Contact forces on a line: energy bounds for AAB, AAC and AABC with masses 2 : 3 : 4

Particles on a continuous line, at zero total momentum, have H = Σpᵢ²/2mᵢ − Σgᵢⱼ δ(xᵢ − xⱼ), with ħ = 1, masses m_A = 2, m_B = 3 and m_C = 4, and couplings g_AA = 0, g_AB = 4, g_AC = 3 and g_BC = 2. Like particles are bosons. Bound the bottom E of the spectrum of AAB, AAC and AABC, and test its stability.

Bounds given as decimals are rounded outwards (lower ones down, upper ones up), and decimal values of ε down. Percentages come from the printed numbers.

Pairs. If the kinetic energy is shared out as Σaᵢⱼpᵢⱼ², with pᵢⱼ conjugate to xᵢ − xⱼ, each attractive pair contributes at least −g²/4a. With μ the reduced mass, the naive a = 1/[2μ(N − 1)], for N particles, drops the pairs' overall motion, and Hall and Post's a = (mᵢ + mⱼ)/(2μΣm) does not. Their optimized version also mixes spectators' momenta into each pᵢⱼ (particles are numbered alphabetically). Percentages are gaps to the best upper bound, relative to its size.
For AAB, the attractive pairs AB get a = 5/24 and E ≥ 2 × (−96/5) = −192/5 (96%), or a = 25/84 and E ≥ 2 × (−336/25) = −672/25 (37%). With p₁₃ = (p₁ − p₃)/2 − (30/103)p₂, the shares can be a = 0.39925, rounded down, and E ≥ −20.04 (2.1%).
For AAC, the attractive pairs AC get a = 3/16 and E ≥ 2 × (−12) = −24 (97%), or a = 9/32 and E ≥ 2 × (−8) = −16 (31%). With p₁₃ = (p₁ − p₃)/2 − (21/64)p₂, the shares can be a = 0.36408, rounded down, and E ≥ −12.36 (1.5%).
For AABC, the attractive pairs AB, AC and BC get a = (5/36, 1/8, 7/72) and E ≥ 2 × (−144/5) + 2 × (−18) − 72/7 = −3636/35 (111%), or a = (25/132, 9/44, 49/264) and E ≥ 2 × (−528/25) + 2 × (−11) − 264/49 ≥ −69.63 (42%). With p₁₃ = (p₁ − p₃)/2 − (3/14)p₂ − (13/126)p₄, p₁₄ = (p₁ − p₄)/2 − (17/86)p₂ − (23/258)p₃ and p₃₄ = (p₃ − p₄)/2 + (3/206)(p₁ + p₂), the shares can be a = (0.28613, 0.21353, 0.12946), rounded down, and E ≥ −56.76 (15%).

Orderings. Cut space into the orderings of the particles, and split each contact's g into shares y and y′ for the two orderings that meet there. In one ordering, give the particles numbers u that step up by y from left to right. Completing the squares |∂ᵢΨ + 2mᵢuᵢΨ|², with Σmu shifted to 0, absorbs those shares and leaves the energy ε = −2[Σmu² − (Σmu)²/Σm], so E ≥ min ε. One choice is y = g/2. Another is Barta's, 2mᵢuᵢ = −∂ᵢ ln ψ for ψ = exp(−Σκᵢⱼ|xᵢ − xⱼ|) with κ = μg, and then ε is ψ's local energy. Mirror images are counted together.
For AAB, κ = 0 (AA) and 24/5 (AB).
ordering | ε for y = g/2 | 2mu from ψ | its ε
AAB | −96/7 | −24/5, −24/5, 48/5 | −672/25
ABA | −32 | −24/5, 0, 24/5 | −288/25
Halving is limited by ABA, where u = (0, 2, 4) and E ≥ −2[44 − 14²/7] = −32 (63%). Barta's choice is limited by AAB, and gives E ≥ −672/25 (37%).
For AAC, κ = 0 (AA) and 4 (AC).
ordering | ε for y = g/2 | 2mu from ψ | its ε
AAC | −9 | −4, −4, 8 | −16
ACA | −18 | −4, 0, 4 | −8
Halving is limited by ACA, where u = (0, 3/2, 3) and E ≥ −2[27 − 12²/8] = −18 (48%). Barta's choice is limited by AAC, and gives E ≥ −16 (31%).
For AABC, κ = 0 (AA), 24/5 (AB), 4 (AC) and 24/7 (BC).
ordering | ε for y = g/2 | 2mu from ψ | its ε
AABC | −408/11 | −44/5, −44/5, 216/35, 80/7 | −61.40
AACB | −246/11 | −44/5, −44/5, 32/7, 456/35 | −69.63
ABAC | −1038/11 | −44/5, −24/7, 4/5, 80/7 | −37.81
ABCA | −489/11 | −44/5, −24/7, 24/7, 44/5 | −42.15
ACAB | −786/11 | −44/5, −24/7, −4/5, 456/35 | −1232/25
BAAC | −42 | −456/35, 4/5, 4/5, 80/7 | −44.94
Halving is limited by ABAC, where u = (0, 2, 4, 11/2) and E ≥ −2[165 − 36²/11] = −1038/11 (92%). Barta's choice is limited by AACB, and gives E ≥ −69.63 (42%).

Best shares. Maximizing min ε, with y + y′ ≥ g at each contact, is a convex problem, whose solution is rounded here. The last column compares its multipliers with the orderings' probabilities in the best one-term trial state, each rounded so that they add up to 1. For AAB:
ordering | y | ε | probability
AAB | 0, 2.42 | −20.08 | 0.604 / 0.541
ABA | 1.58, 1.58 | −19.98 | 0.396 / 0.459
So E ≥ −20.08, and with six decimals in y, E ≥ −20.04 (2.1%, 0.04 s).
For AAC:
ordering | y | ε | probability
AAC | 0, 1.76 | −12.40 | 0.586 / 0.531
ACA | 1.24, 1.24 | −12.31 | 0.414 / 0.469
So E ≥ −12.40, and with six decimals in y, E ≥ −12.36 (1.5%, <0.01 s).
For AABC:
ordering | y | ε | probability
AABC | 0, 2.716, 0.629 | −49.51 | 0.156 / 0.141
AACB | 0, 2.32, 1.371 | −49.49 | 0.156 / 0.130
ABAC | 1.633, 1.284, 1.137 | −49.47 | 0.166 / 0.185
ABCA | 1.933, 1, 1.863 | −49.49 | 0.228 / 0.246
ACAB | 1.575, 0.68, 2.067 | −49.49 | 0.173 / 0.170
BAAC | 2.367, 0, 1.425 | −49.51 | 0.121 / 0.128
So E ≥ −49.51, and with six decimals in y, E ≥ −49.49 (0.65%, 0.03 s).

Upper bounds. The state exp(−Σ c × gap between neighbours) is continuous if each rate c depends only on the two groups that the gap separates, and an ordering then has weight Π1/c, as does its mirror image.
For AAB, ψ has c = 24/5 (A|AB) and 48/5 (B|AA), and the weighted mean of its ε gives E ≤ −96/5. Rates (5.3, 9) give −19.53, and a sum of six such terms gives −19.63 (0.4 s).
For AAC, ψ has c = 4 (A|AC) and 8 (C|AA), and the weighted mean of its ε gives E ≤ −12. Rates (4.3, 7.6) give −12.13, and a sum of six such terms gives −12.18 (0.2 s).
For AABC, ψ has c = 44/5 (A|ABC), 456/35 (B|AAC), 80/7 (C|AAB), 88/5 (AA|BC) and 428/35 (AB|AC), and the weighted mean of its unrounded ε gives E ≤ −48.72. Rates (9, 13, 12, 17, 13) give −49.01, and a sum of six such terms gives −49.17 (2.3 s).

Result. The same method bounds the fragments, whose energies are the break-up thresholds. For AAB, −20.04 ≤ E ≤ −19.63. The thresholds obey E(AB) ≥ −48/5 and E(AA) ≥ 0, so AAB is stable by at least 10. For AAC, −12.36 ≤ E ≤ −12.18. The thresholds obey E(AC) ≥ −6 and E(AA) ≥ 0, so AAC is stable by at least 6.1. For AABC, −49.49 ≤ E ≤ −49.17. The thresholds obey E(ABC) ≥ −25.18, E(AAB) ≥ −20.04, E(AC) + E(AB) ≥ −15.60 and E(AAC) ≥ −12.36, and the rest are no lower than the last, so AABC is stable by at least 23.